A moment bootstrap for the attractive Hubbard model on the triangular necklace at n = 1

Spin-½ electrons move on an infinite one-dimensional lattice with sites A, B and C in each cell. Each cell's bonds, with the far end's cell offset in brackets, are of three types:
  α (in triangles): A–B, A–C
  β (in triangles): B–C
  γ (backbone): A–A(1)
Coordination numbers are 4 for A, and 2 for B and C.

  H = −Σ_bonds t T_ij + Σ_sites U d_i,

with T_ij = Σ_σ (c†_iσ c_jσ + h.c.), n_i = n_i↑ + n_i↓ and d_i = n_i↑ n_i↓. Here t = 1 and U = −1. There is n = 1 electron per site, and e is the ground-state energy per site. Which families of operators raise the lower bound on e most?

Bounds on e are rounded outwards (lower ones down, upper ones up). Gaps and percentages come from the rounded bounds.

For any operators O_a, the matrix ⟨O_a† O_b⟩ is positive semidefinite. The expectation values (moments) of a ground state averaged over the symmetries of H obey this. So the least energy of all symmetric moments that do, and that have the given density, is a lower bound, which a sum of squares certifies. Sites are named by position, so B1 is site B of cell 1. The equations of motion
  [c↑(A1), H] = −[c↑(A0) + c↑(B1) + c↑(C1) + c↑(A2)] − n↓(A1) c↑(A1),
  [c↑(B0), H] = −[c↑(A0) + c↑(C0)] − n↓(B0) c↑(B0)
suggest which O to try.

Positive density matrices on single bonds, kept throughout, give e ≥ −2.92836. At that optimum the amplitudes g = ⟨c†_i↑ c_j↑⟩ around site A have Σg² = 4 × 0.4978² ≈ 0.991, above Pauli's limit ⟨n↑⟩(1 − ⟨n↑⟩) = 0.500 × 0.500 ≈ 0.250. Operators are taken from windows: those of radius 0 to 2, counted in bonds, around the sites A0 A1 hold 2, 8 and 14 sites. Taking as O every c_i and c†_i in the largest window gives −1.74752. That optimum has Σg² = 2 × 0.184² + 2 × 0.253² ≈ 0.196. The site is empty, spin up, spin down or doubly occupied with probabilities 0.4321, 0.03705, 0.03705 and 0.4938, for which Cauchy–Schwarz allows 0.03705(√0.4321 + √0.4938)² ≈ 0.069, so no state has these moments. Adding b_iσ = (2n_i,−σ − 1)c_iσ gives −1.63141. With windows of radius 0, 1 and 2 this bound is −2.92836, −1.65954 and −1.63141.

Upper bounds come from trial states. Uncorrelated sites, filled at random so as to minimize just the on-site terms, have energy −0.5. A BCS state (on-site pair amplitudes up to 0.15) gives e ≤ −1.58213. Matrix-product states of bond dimension 16, 40 and 100 give e ≤ −1.57581, −1.59472 and −1.59924. A gap is the distance from a lower bound to −1.59924, relative to the energy −0.5 + 1.59924 = 1.09924 gained over the uncorrelated sites.

Each round now tries every remaining family and keeps the best. One-site operators fill the window of radius 2, and the others that of radius 1, which has 9 bonds. Here a pair i, j is a bond; a triple i, j, k is any three connected sites; l is two bonds from i; ñ_i = n_i − 1; S is the spin. Adjoints and all spin components are included. The 4-site ρ is the density matrix of the sites A0 B0 C0 A1. A ground state also has ⟨[H, O]⟩ = 0, which is tried for number-conserving O of low degree whose equation needs no new moments. Trials above a size limit were skipped. Each entry is the rise of the rounded lower bound, in percent of the distance 0.03217 from −1.63141 to the upper bound, and 0 stands for anything under 0.05.
family | new moments at first | round 1 | round 2 | round 3 | round 4 | round 5 | round 6
{n_i, n_i², S_i, c†_i c_j} | 156 | 4.4 | 2.0 | 0.1 | 0.1 | 0.1 | not tried
{c_i c_i, c_i c_j} | 56 | 0 | 0 | 0.1 | 0 | 0.1 | 0.1
ñ_i c_j | 105 | 16.8 | kept | kept | kept | kept | kept
S_i c_j | 129 | 16.3 | 12.3 | 3.8 | 1.9 | 2.1 | kept
c†_i c_j c_j | 107 | 10.1 | 16.5 | kept | kept | kept | kept
S_i S_j | 28 | 0 | 0 | 0 | 0 | 0 | 0
ñ_i ñ_j | 14 | 0 | 0 | 0 | 0 | 0 | 0
S_i b_j | 129 | 4.5 | 4.8 | 1.4 | not tried | not tried | not tried
c†_i c_j c_k | 650 | 3.7 | 15.9 | 4.7 | kept | kept | kept
ñ_i ñ_j c_k | 464 | 0 | 2.0 | 0.9 | not tried | not tried | not tried
c_i c_l | 30 | 0 | 0 | 0 | 0 | 0 | 0
ñ_i c_l | 123 | 0.5 | 1.6 | 1.0 | 0.8 | 0.8 | not tried
4-site ρ | 486 | 12.8 | 5.8 | 2.0 | 0.7 | 0.8 | not tried
⟨[H, O]⟩ = 0 | 0 | 2.7 | 2.1 | 1.4 | 2.1 | kept | kept
Once ñ_i c_j is in, the gain from c†_i c_j c_k grows from 3.7% to 15.9%. Most of what c†_i c_j c_k offered in round 2 is also supplied by c†_i c_j c_j. Most of what S_i c_j offered in round 2 is also supplied by c†_i c_j c_j.

In the ladder each row adds to those above it. The last columns are some uncertified means at one optimum. Sums and limits use their unrounded values.
added | moments | largest matrix | seconds for this solve alone | lower bound | gap | T_ij on α | T_ij on β | T_ij on γ | S_i·S_j on α | S_i·S_j on γ | Σg² | its Cauchy–Schwarz limit
bonds only | 30 | 4 | <0.1 | −2.92836 | 121% | 1.991 | 1.991 | 1.991 | −0.340 | −0.340 | 0.991 | 0.248
c_i | 44 | 14 | <0.1 | −1.74752 | 13% | 0.736 | 1.462 | 1.012 | −0.041 | −0.056 | 0.196 | 0.069
b_i | 76 | 28 | <0.1 | −1.63141 | 2.9% | 0.636 | 1.603 | 1.045 | −0.097 | −0.114 | 0.187 | 0.234
ñ_i c_j | 181 | 46 | 0.1 | −1.62601 | 2.4% | 0.620 | 1.630 | 1.066 | −0.083 | −0.164 | 0.190 | 0.238
c†_i c_j c_j | 324 | 64 | 0.2 | −1.62071 | 2.0% | 0.609 | 1.647 | 1.078 | −0.087 | −0.152 | 0.192 | 0.239
c†_i c_j c_k | 1194 | 136 | 7 | −1.61919 | 1.8% | 0.608 | 1.649 | 1.082 | −0.039 | −0.107 | 0.192 | 0.241
⟨[H, O]⟩ = 0 | 1194 | 136 | 6 | −1.61850 | 1.8% | 0.599 | 1.669 | 1.080 | −0.036 | −0.093 | 0.191 | 0.241
S_i c_j | 1507 | 154 | 8 | −1.61784 | 1.7% | 0.599 | 1.669 | 1.082 | −0.035 | −0.095 | 0.191 | 0.241
{c_i c_i, c_i c_j} | 1530 | 154 | 10 | −1.61781 | 1.7% | 0.599 | 1.670 | 1.082 | −0.035 | −0.095 | 0.191 | 0.241
A spin with four neighbours has Σ_j S_i·S_j ≥ −1.5. In the row 'c_i', site A holds a spin with probability 0.074, which allows −0.111, yet the sum is −0.193. The later rows respect this to 0.01 at that site.

From the bound −1.61781 after round 6, leaving out c_i costs 0.02779; b_i costs 0.00165; ⟨[H, O]⟩ = 0 costs 0.00076; c†_i c_j c_k costs 0.00072; S_i c_j costs 0.00067; c†_i c_j c_j costs 0.00047; ñ_i c_j costs 0.00039; {c_i c_i, c_i c_j} costs 0.00003.

The gap 0.01857 of the best bound splits among the terms of H by the difference of their uncertified means:
term | coefficient per site | mean in the bound | in the best trial state | part of the gap
d_i on A | −1/3 | 0.35679 | 0.37151 | −0.00491
d_i on B and C | −2/3 | 0.27351 | 0.26429 | 0.00615
T_ij on α bonds | −2/3 | 0.59876 | 0.59198 | 0.00452
T_ij on β bonds | −1/3 | 1.67019 | 1.68524 | −0.00502
T_ij on γ bonds | −1/3 | 1.08189 | 1.02845 | 0.01781
These approximate parts add up to 0.01855.

Result: −1.61781 ≤ e ≤ −1.59924, a gap of 1.7%. The best mean-field energy found, −1.58213, is too high by 0.01711 to 0.03568.